Spectral gap of a quantum graph with eleven vertices and 19 wires

The wires are AD, AF, AH, BE, CK, DJ, EI, EJ, FG, GH, IJ of length 1; AB, BC, BD, BH, CJ, DF, FH, GI of length 3. The Hamiltonian is −d²/dx², with ψ continuous and outgoing slopes that add up to zero at each vertex, so λ₁ = 0. Bound the gap λ₂. How far does it fall when a wire is cut at its midpoint?

Bounds are rounded outwards (lower ones down, upper ones up). Percentages and ratios come from the printed bounds.

Cutting CK disconnects the graph, so rearrangement compares it only with an interval of the same length 35 (Nicaise): λ₂ ≥ π²/1225 ≥ 0.00805.

From above, take ψ linear on each wire, with A = −3, B = 1, C = 10, D = −1, E = 1, F = −4, G = −4, H = −4, I = 1, J = 2, K = 11.

wire | ℓ | ∫ψ′² | ∫ψ | ∫ψ²
AB | 3 | 16/3 | −3 | 7
AD | 1 | 4 | −2 | 13/3
AF | 1 | 1 | −7/2 | 37/3
AH | 1 | 1 | −7/2 | 37/3
BC | 3 | 27 | 33/2 | 111
BD | 3 | 4/3 | 0 | 1
BE | 1 | 0 | 1 | 1
BH | 3 | 25/3 | −9/2 | 13
CJ | 3 | 64/3 | 18 | 124
CK | 1 | 1 | 21/2 | 331/3
DF | 3 | 3 | −15/2 | 21
DJ | 1 | 9 | 1/2 | 1
EI | 1 | 0 | 1 | 1
EJ | 1 | 1 | 3/2 | 7/3
FG | 1 | 0 | −4 | 16
FH | 3 | 0 | −12 | 48
GH | 1 | 0 | −4 | 16
GI | 3 | 25/3 | −9/2 | 13
IJ | 1 | 1 | 3/2 | 7/3
all | 35 | 278/3 | 2 | 517

With its mean removed, λ₂ ≤ (278/3)/(517 − 2²/35) = 9730/54273 ≤ 0.1793.

On all such functions, ∫ψ′² − 0.15∫ψ² has the diagonal (3.033, 1.683, 1.317, 2.267, 2.85, 2.267, 2.083, 2.267, 2.083, 3.033, 0.95) and the off-diagonals −1.025 for ℓ = 1 and −0.4083 for ℓ = 3. Of its pivots 3.03, 1.63, 1.21, 1.72, 2.07, 1.50, 1.38, −1.74, 1.95, 2.41, 0.107, one is negative, so these functions' gap exceeds 0.15. The rest of a general ψ vanishes at the vertices, adds its energy without a cross term, and costs at least π²/9. By Cauchy–Schwarz, 1/λ₂ ≤ 1/0.15 + 9/π², so λ₂ ≥ 0.1319. Dividing the wires into equal elements, the same two arguments give:

length | nodes | lower | upper | width/upper | time
1 | 27 | 0.1624 | 0.1652 | 1.7% | 5 ms
1/2 | 62 | 0.16281 | 0.16350 | 0.42% | 4 ms
1/4 | 132 | 0.16290 | 0.16308 | 0.11% | 10 ms
1/8 | 272 | 0.162932 | 0.162975 | 0.026% | 60 ms

On a wire of length ℓ, a solution of energy k² is fixed by its end values, which allows an exact count. The number of levels below k² is Σ⌊kℓ/π⌋ plus the number of negative Gaussian pivots of the vertex matrix with diagonal Σ cot kℓ and off-diagonals −1/sin kℓ.

Here every kℓ is below π, so only the pivots count.

k | pivots, A to K | count
0.40365 | 7.40, 3.69, 2.78, 3.94, 4.77, 3.24, 3.06, −8.57, 4.50, 4.77, 8.7×10⁻⁵ | 1
0.40366 | 7.40, 3.69, 2.78, 3.94, 4.77, 3.24, 3.06, −8.57, 4.50, 4.77, −2.0×10⁻⁵ | 2

The count alone gives 0.1629333 ≤ λ₂ ≤ 0.1629414, and its lower bound is 20 times the first one.

A cut only removes a constraint, so it cannot raise λ₂. The same count is repeated for each wire that lies on a loop.

cut | trial ψ at its vertices | new λ₂ ≥ | new λ₂ ≤ | change of midpoint
BC | 1, 10 | 0.083158 | 0.083159 | −49%
CJ | 10, 2 | 0.085626 | 0.085628 | −47%
BH | 1, −4 | 0.13298 | 0.13299 | −18%
GI | −4, 1 | 0.13194 | 0.13195 | −19%
AB | −3, 1 | 0.14247 | 0.14248 | −13%
DF | −1, −4 | 0.15194 | 0.15195 | −6.7%
DJ | −1, 2 | 0.11796 | 0.11797 | −28%
AD | −3, −1 | 0.14505 | 0.14506 | −11%
BD | 1, −1 | 0.15504 | 0.15505 | −4.8%
AF | −3, −4 | 0.15552 | 0.15553 | −4.5%
AH | −3, −4 | 0.15931 | 0.15932 | −2.2%
EJ | 1, 2 | 0.16242 | 0.16243 | −0.31%
IJ | 1, 2 | 0.15790 | 0.15791 | −3.1%
BE | 1, 1 | 0.16293 | 0.16294 | unresolved
EI | 1, 1 | 0.16069 | 0.16070 | −1.4%
FG | −4, −4 | 0.16226 | 0.16227 | −0.41%
FH | −4, −4 | 0.16274 | 0.16275 | −0.12%
GH | −4, −4 | 0.16287 | 0.16288 | −0.04%

Among these, the largest fall is 49%, for BC.